A particle in a polyiamond of eight triangles

·· ▲A ▼B ▲C ▼D ▲E
▲F ▼G ·· ▼H ·· ··

These equilateral triangles of side 1 are joined along their common edges. Bound the lowest eigenvalue λ₁ of the continuum −∇² with hard walls. Which corners limit the accuracy?

Bounds are rounded outwards (lower ones down, upper ones up), and the tabulated levels μ are rounded down. Gaps come from the printed bounds.

The area is 2√3, so Faber–Krahn gives λ₁ ≥ 5.244. Along the three lattice directions, chord lengths ℓ are at most (3, 2, 2) in B and C; (3, 2, 1) in A and D; (2, 2, 1) in H. Each chord costs at least π²/ℓ², |∇ψ|² is 2/3 of the three squared derivatives' sum, and no triangle, listed or not, has a smaller Σ1/ℓ² than the first, so λ₁ ≥ (2π²/3)(1/9 + 1/4 + 1/4) ≥ 4.020.

Crouzeix–Raviart functions are linear on each triangle and match only at edge midpoints. Their lowest level μ obeys μu = 16u − 4s, where s sums u over the other edges of an edge's two triangles. By Collatz–Wielandt, the largest s/u for any positive u on the 7 inner edges bounds μ from below:

edge | u | s | s/u ≤
AB | 17 | 9 + 31 = 40 | 2.353
AG | 9 | 17 + 4 = 21 | 2.334
BC | 31 | 17 + 30 + 26 = 73 | 2.355
CD | 30 | 31 + 26 + 13 = 70 | 2.334
CH | 26 | 31 + 30 = 61 | 2.347
DE | 13 | 30 | 2.308
FG | 4 | 9 | 2.250

So μ ≥ 16 − 4×73/31 = 204/31, from BC. Liu's bound 1/λ₁ ≤ 1/μ + (0.1893h)² allows for what such functions miss on triangles of side h. With h = 1 it gives λ₁ ≥ 5.324. From above, take a continuous piecewise linear ψ with these values on the lattice with h = 1/2, where dots lie on the wall:

         ·   ·   ·   ·   ·
       ·  10  18  17   7   ·
     ·   5   ·  15   ·   ·   ·
   ·   2   ·   ·   ·
 ·   ·   ·       ·

With Σψ² = 1016 and Σψψ′ = 1190 over neighbouring pairs, λ₁ ≤ 32(3048 − 1190)/(3048 + 1190) ≤ 14.03. On finer meshes, the same two methods give:

h | edges | μ | lower | upper | gap/upper | time
1/2 | 38 | 9.077 | 8.39 | 14.03 | 40% | 8 ms
1/4 | 172 | 10.05 | 9.82 | 11.58 | 15% | 20 ms
1/8 | 728 | 10.4107 | 10.35 | 10.94 | 5.4% | 30 ms
1/16 | 2992 | 10.5456 | 10.53 | 10.74 | 2.0% | 0.1 s (also bounding λ₂ to λ₅)

The finest mesh also proves λ₂ ≥ ρ = 15.2. For a normalized trial state u of energy Λ < ρ and a field σ with div σ = −Λu, let η² = ∫|σ − ∇u|². Lehmann–Goerisch gives 1/λ₁ ≤ 1/Λ + ρη²/(Λ²(ρ − Λ)).

degree | triangles | η² | lower | upper Λ | gap/upper | time
2 | 32 | 0.35 | 9.7 | 10.9 | 11% | 10 ms
4 | 32 | 0.080 | 10.42 | 10.69 | 2.5% | 20 ms
2 | 80, graded | 0.085 | 10.43 | 10.72 | 2.7% | 20 ms
4 | 128, graded | 0.00040 | 10.6322 | 10.6336 | 0.013% | 30 ms

At a corner of angle θ, ψ grows as r to the power 180°/θ. With degree 4 and no grading, the small triangles that touch singular corners hold these shares of η²:

corner shared by | angle | exponent | share
ABCGH | 300° | 3/5 | 87.1%
CDEH | 240° | 3/4 | 12.3%
AB | 120° | 3/2 | 0.2%
the other two together | – | – | 0.1%

The rest of the mesh holds 0.3%.